Sharing the field among bonds: the XYZ model in a field on a star with four arms

Each site has a spin ½ with Pauli matrices X, Y, Z, and a string is a product of these. Enclose the lowest eigenvalue E₀ of
  (a) H = −5X₁X₂ − Y₁Y₂ − Z₁Z₂ − 3X₁X₃ + Y₁Y₃ − 5X₁X₄ − Y₁Y₄ − Z₁Z₄ − 3X₁X₅ − Y₁Y₅ − Z₁Z₅ − 6Z₁ − 4Z₂ − 3Z₃ − 4Z₄ − 3Z₅
  (b) H = 2X₁X₂ − Y₁Y₂ + Z₁Z₂ + 2X₁X₃ − Y₁Y₃ + Z₁Z₃ + 2X₁X₄ − Y₁Y₄ + Z₁Z₄ + 2X₁X₅ − Y₁Y₅ + Z₁Z₅ − 6Z₁ − 6Z₂ − 6Z₃ − 6Z₄ − 6Z₅
  (c) H = −3X₁X₂ + Z₁Z₂ − 3X₁X₃ + Z₁Z₃ − 3X₁X₄ + Z₁Z₄ − 3X₁X₅ + Z₁Z₅ − 8Z₁ − 2Z₂ − 2Z₃ − 2Z₄ − 2Z₅

Bounds are rounded outwards (lower ones down, upper ones up). Percentages come from the rounded numbers as printed.

(a) Giving each term its own lowest eigenvalue, E₀ ≥ −43. On one bond, ZZ = q = ±1 is conserved, so YY = −qXX and the second Z is q times the first. That leaves two anticommuting strings, so xXX + yYY + zZZ with fields −b and −b′ has the lowest level qz − √((x − qy)² + (b + qb′)²), listed below for q = 1 and then −1. Each site's field may be divided among its bonds so as to raise the total. Split H into the left sides of
  −5X₁X₂ − Y₁Y₂ − Z₁Z₂ − 2Z₁ − 4Z₂ ≥ min(−1 − √(4² + 6²), 1 − √(6² + 2²)) = −1 − 2√13
  −3X₁X₃ + Y₁Y₃ − (5/2)Z₁ − 3Z₃ ≥ min(−√(4² + (11/2)²), −√(2² + (1/2)²)) = −√185/2
  −5X₁X₄ − Y₁Y₄ − Z₁Z₄ − (3/2)Z₁ − 4Z₄ ≥ min(−1 − √(4² + (11/2)²), 1 − √(6² + (5/2)²)) = −1 − √185/2
  −3X₁X₅ − Y₁Y₅ − Z₁Z₅ − 3Z₅ ≥ min(−1 − √(2² + 3²), 1 − √(4² + 3²)) = −1 − √13
So E₀ ≥ −3 − 3√13 − √185 ≥ −27.4182.

For an upper bound, start from the state with Z₁ = Z₂ = Z₃ = Z₄ = Z₅ = 1. With c = cos θ and s = sin θ, U = exp(iθG/2) has U†PU = cP + i·sPG if P anticommutes with G. Apply U in turn for
  G = X₁Y₂, c₁ = 24/25, s₁ = −7/25
  G = X₁Y₄, c₂ = 24/25, s₂ = −7/25
  G = X₁Y₃, c₃ = 12/13, s₃ = −5/13
Only products of the fixed strings have nonzero means in the starting state, so ⟨X₁X₂⟩ = −s₁ = 7/25, ⟨Y₁Y₂⟩ = s₁c₂c₃ = −2016/8125, ⟨Z₁Z₂⟩ = c₂c₃ = 288/325, ⟨X₁X₃⟩ = −s₃ = 5/13, ⟨Y₁Y₃⟩ = c₁c₂s₃ = −576/1625, ⟨X₁X₄⟩ = −s₂ = 7/25, ⟨Y₁Y₄⟩ = c₁s₂c₃ = −2016/8125, ⟨Z₁Z₄⟩ = c₁c₃ = 288/325, ⟨X₁X₅⟩ = ⟨Y₁Y₅⟩ = 0, ⟨Z₁Z₅⟩ = ⟨Z₁⟩ = c₁c₂c₃ = 6912/8125, ⟨Z₂⟩ = c₁ = 24/25, ⟨Z₃⟩ = c₃ = 12/13, ⟨Z₄⟩ = c₂ = 24/25, ⟨Z₅⟩ = 1. This gives ⟨H⟩ = −5·(7/25) + 2016/8125 − 288/325 − 3·(5/13) − 576/1625 − 5·(7/25) + 2016/8125 − 288/325 − 6912/8125 − 6·(6912/8125) − 4·(24/25) − 3·(12/13) − 4·(24/25) − 3 ≤ −24.9885.

Hence −27.4182 ≤ E₀ ≤ −24.9885, a gap of 9.7% of the trial energy's depth below the spectrum's mean (at 0). Numerically (uncertified) E₀ ≈ −25.6414, so the lower bound has 73% of the slack.

(b) Term by term, E₀ ≥ −46. Split H into the left sides of
  2X₁X₂ − Y₁Y₂ + Z₁Z₂ − (3/2)Z₁ − 6Z₂ ≥ min(1 − √(3² + (15/2)²), −1 − √(1² + (9/2)²)) = 1 − 3√29/2
  2X₁X₃ − Y₁Y₃ + Z₁Z₃ − (3/2)Z₁ − 6Z₃ ≥ 1 − 3√29/2
  2X₁X₄ − Y₁Y₄ + Z₁Z₄ − (3/2)Z₁ − 6Z₄ ≥ 1 − 3√29/2
  2X₁X₅ − Y₁Y₅ + Z₁Z₅ − (3/2)Z₁ − 6Z₅ ≥ 1 − 3√29/2
So E₀ ≥ 4 − 6√29 ≥ −28.3110.

For an upper bound, start from the state with Z₁ = Z₂ = Z₃ = Z₄ = Z₅ = 1. Apply U in turn for
  G = X₁Y₅, c₁ = 24/25, s₁ = 7/25
  G = X₁Y₃, c₂ = 24/25, s₂ = 7/25
  G = X₁Y₂, c₃ = 24/25, s₃ = 7/25
  G = X₁Y₄, c₄ = 24/25, s₄ = 7/25
Then ⟨X₁X₂⟩ = −s₃ = −7/25, ⟨Y₁Y₂⟩ = c₁c₂s₃c₄ = 96768/390625, ⟨Z₁Z₂⟩ = c₁c₂c₄ = 13824/15625, ⟨X₁X₃⟩ = −s₂ = −7/25, ⟨Y₁Y₃⟩ = c₁s₂c₃c₄ = 96768/390625, ⟨Z₁Z₃⟩ = c₁c₃c₄ = 13824/15625, ⟨X₁X₄⟩ = −s₄ = −7/25, ⟨Y₁Y₄⟩ = c₁c₂c₃s₄ = 96768/390625, ⟨Z₁Z₄⟩ = c₁c₂c₃ = 13824/15625, ⟨X₁X₅⟩ = −s₁ = −7/25, ⟨Y₁Y₅⟩ = s₁c₂c₃c₄ = 96768/390625, ⟨Z₁Z₅⟩ = c₂c₃c₄ = 13824/15625, ⟨Z₁⟩ = c₁c₂c₃c₄ = 331776/390625, ⟨Z₂⟩ = c₃ = 24/25, ⟨Z₃⟩ = c₂ = 24/25, ⟨Z₄⟩ = c₄ = 24/25, ⟨Z₅⟩ = c₁ = 24/25. This gives ⟨H⟩ = 2·(−7/25) − 96768/390625 + 13824/15625 + 2·(−7/25) − 96768/390625 + 13824/15625 + 2·(−7/25) − 96768/390625 + 13824/15625 + 2·(−7/25) − 96768/390625 + 13824/15625 − 6·(331776/390625) − 6·(24/25) − 6·(24/25) − 6·(24/25) − 6·(24/25) ≤ −27.8280.

Hence −28.3110 ≤ E₀ ≤ −27.8280, a gap of 1.7% of the trial energy's depth below the spectrum's mean (at 0). Numerically E₀ ≈ −27.8413, so the lower bound has 97% of the slack.

(c) Term by term, E₀ ≥ −32. Split H into the left sides of
  −3X₁X₂ + Z₁Z₂ − 2Z₁ − 2Z₂ ≥ min(1 − √(3² + 4²), −1 − √(3² + 0²)) = −4
  −3X₁X₃ + Z₁Z₃ − 2Z₁ − 2Z₃ ≥ −4
  −3X₁X₄ + Z₁Z₄ − 2Z₁ − 2Z₄ ≥ −4
  −3X₁X₅ + Z₁Z₅ − 2Z₁ − 2Z₅ ≥ −4
So E₀ ≥ −16.

Both values of q tie on every bond, as these fields are tuned to make a product state exact. With ⟨Z⟩ = 1/2 and ⟨X⟩ = √3/2 on every site, ⟨H⟩ = −12·(3/4) + 4·(1/4) − 16·(1/2) = −16. The bounds meet, so E₀ = −16.